Relaxation rate of a birth–death process with stimulated and spontaneous emission

A count n = 0, 1, 2, … rises by one at rate b(n) = 0.1n(n − 1) + 3(n + 1) (pairwise autocatalysis + stimulated and spontaneous emission) and falls by one at rate d(n) = 0.1n(n − 1)(n − 2) + min(n, 3) (three-body loss + service). Bound the generator's gap Δ, with no cut-off on n.

Bounds are rounded outwards (lower ones down, upper ones up), and the constant B in Hardy's inequality is rounded up. Percentages come from the printed bounds.

For any observable f, the differences f(n+1) − f(n) decay under a tridiagonal matrix whose row n is −d(n), a(n) = b(n) + d(n+1), −b(n+1). Constants drop out, so its lowest level is Δ. A positive trial vector with successive ratios v(n) gives Chen's Barta-type bound Δ ≥ inf κ(n), κ = a(n) − d(n)/v(n−1) − b(n+1)v(n).
With v = 1, κ = 0.3n² − 0.5n − 3 for n ≥ 3, and runs −2, −2.2, −1.8, −1.8, −0.2, 2, …. Its least value is at n = 1, and gives no bound.

From π(n+1)/π(n) = b(n)/d(n+1), the equilibrium π runs 0.0015, 0.0046, 0.014, 0.035, 0.082, 0.148, 0.198, 0.198, 0.152, 0.093, 0.046, 0.019, 0.0066, …, with median 7. Hardy's inequality gives Δ ≥ 1/(4B), where B is the largest product of a tail's probability and the resistance Σ1/(πb) between it and the median. From the unrounded π, the largest on each side are 0.001533 × 265.0 for n ≤ 0 and 0.1672 × 0.3811 for n ≥ 9. So Δ ≥ 1/(4 × 0.407) ≥ 0.614.

To force κ ≥ x, take p(n) = b(n+1)v(n) from the pivots p(n) = a(n) − x − b(n)d(n)/p(n−1):
n | b | d | a | p at x = 2.01, rounded down | at 2.03, up
0 | 3 | 0 | 4 | 1.99 | 1.97
1 | 6 | 1 | 8 | 2.97 | 2.93
2 | 9.2 | 2 | 12.8 | 4.59 | 4.5
3 | 12.6 | 3.6 | 18 | 6.1 | 5.89
4 | 16.2 | 5.4 | 25.2 | 8.84 | 8.32
5 | 20 | 9 | 35 | 12.6 | 11.4
6 | 24 | 15 | 48 | 17.4 | 14.4
7 | 28.2 | 24 | 64.8 | 23.8 | 15.8
8 | 32.6 | 36.6 | 86 | 33.8 | 8.46
9 | 37.2 | 53.4 | 112.2 | 51.4 | −124
10 | 42 | 75 | 144 | – | –
As p(9) ≥ b(10), continue with v = 1. Then κ(10 + j) − 2.01 ≥ 0.3j² + 5.5j + 19.99 ≥ 0, so Δ ≥ 2.01. The pivot −124 shows that a finite block has a level at or below 2.03, so Δ ≤ 2.03.

The same two tests, with x optimized:
pivots kept | tail v | Δ ≥ | Δ ≤ | width over the best upper bound | seconds
2 | 1 | none | 2.84 | – | 0.02
4 | 1 | none | 2.23 | – | 0.03
6 | 1 | 0.649 | 2.080 | 71% | 0.03
8 | 1 | 1.969 | 2.037 | 3.4% | 0.04
10 | 1 | 2.0178 | 2.0235 | 0.28% | 0.03
12 | 1 | 2.02052 | 2.02097 | 0.022% | 0.03
14 | 1 | 2.02067 | 2.02070 | 0.0015% | 0.03

So 2.02067 ≤ Δ ≤ 2.02070, a width of 0.0015% of the upper bound. Hardy reaches 30% of that bound. The test function n has ⟨b⟩/Var n ≈ 26.95/4.044, about 3.30 times that bound (uncertified).